The one-dimensional soft-Coulomb model of B⁺

Four electrons on a continuous line repel by w(r) = 1/√(r² + 0.25), in atomic units. A nucleus of charge 5 attracts each with v(x) = −5/√(x² + 0.25). E is the lowest singlet, and E′ the lowest triplet.

Bounds, including those on v and orbital energies, are rounded outwards (lower ones down, upper ones up). Gaps come from the printed numbers.

Cutting the line at ±11 with Neumann conditions can only lower E, and v ≥ −0.455 outside. With one, two, three or four electrons out there, their repulsion dropped and the rest bounded as below, the energy is at least −15.879 − 0.455 = −16.334, −13.714 − 2 × 0.455 = −14.624, −7.625 − 3 × 0.455 = −8.990 or −4 × 0.455 = −1.820. So a lower bound for |x| < 11 holds on the whole line, up to −16.334.

At the nucleus, v(0) = −10. Inside the cuts, orbitals 1 to 8 have energies of at least −7.625, −4.231, −2.634, −1.768, −1.265, −0.945, −0.734, −0.591. Dropping w gives E ≥ −2 × 7.625 − 2 × 4.231 = −23.712.

A preliminary trial state gives E ≤ −17.04. Bazley's inequality w ≥ P[P(w + c)⁻¹P]⁻¹P − c holds for any projection P and shift c > 0. If P keeps the orbital products with energy under the cutoff −17.04 + 6c, all others stay at or above −17.04, and a finite matrix gives the bound. Projected singly, the pairs in the orbitals (1,1,2,2), even or odd under exchange, would trade means for harmonic means:
pair | number | ⟨w⟩ | 1/⟨1/(w + 0.15)⟩ − 0.15
(1,1) even | 1 | 1.557 | 1.453
(1,2) odd | 3 | 1.190 − 0.183 ≈ 1.007 | 0.914
(1,2) even | 1 | 1.190 + 0.183 ≈ 1.373 | 1.216
(2,2) even | 1 | 1.126 | 0.902
First order is about −23.712 + 1.557 + 3 × 1.007 + 1.373 + 1.126 ≈ −16.635. The cutoff −16.14 keeps 90 singlets and gives −17.184. The best trial state's main configurations in the first eight orbitals have these uncertified weights.
orbitals | energy | in that matrix's lowest state | in the best trial state
(1,1,2,2) | −2 × 7.625 − 2 × 4.231 = −23.712 | 0.8077 | 0.7869
(1,1,2,4) | −2 × 7.625 − 4.231 − 1.768 = −21.249 | 0.1593 | 0.1752
(1,1,3,3) | −2 × 7.625 − 2 × 2.634 = −20.518 | 0.0197 | 0.0208
(1,2,2,3) | −7.625 − 2 × 4.231 − 2.634 = −18.721 | 0.0072 | 0.0087
(1,1,4,4) | −2 × 7.625 − 2 × 1.768 = −18.786 | 0.0021 | 0.0029
(1,1,2,6) | −2 × 7.625 − 4.231 − 0.945 = −20.426 | 0.0016 | 0.0016
(1,1,2,8) | −2 × 7.625 − 4.231 − 0.591 = −20.072 | 0.0004 | 0.0005
all others | – | 0.0020 | 0.0034

Rayleigh–Ritz with walls at ±11 gives upper bounds, and gaps are relative to w's effect, 6.65.
c | cutoff | Neumann states | lower | upper | gap | time
0.15 | −16.14 | 90 | −17.19 | −17.05 | 2.1% | 0.14 s
0.5 | −14.04 | 221 | −17.123 | −17.055 | 1.0% | 0.18 s
1 | −11.04 | 671 | −17.088 | −17.058 | 0.45% | 0.45 s
So −17.088 ≤ E ≤ −17.058. Removing electrons in turn (the least spin is lowest, by Lieb–Mattis) leaves B²⁺ in [−15.8685, −15.8593], costing 1.1895 to 1.2287, then B³⁺ in [−13.71362, −13.71334], costing 2.14568 to 2.15516, then B⁴⁺ in [−7.62491, −7.62490], costing 6.08843 to 6.08872.

The same method encloses the other state.
state | bound without w (inside the cuts) | main orbitals and weight | lower | upper | minus E
lowest triplet | −22.115 | (1,1,2,3), 68% | −16.573 | −16.546 | [0.485, 0.542]

Heavier nuclei give:
nuclear charge | E | E′ − E
6 | [−22.553, −22.516] | [0.863, 0.932]
7 | [−28.237, −28.215] | [1.244, 1.305]
9 | [−40.122, −40.106] | [2.016, 2.046]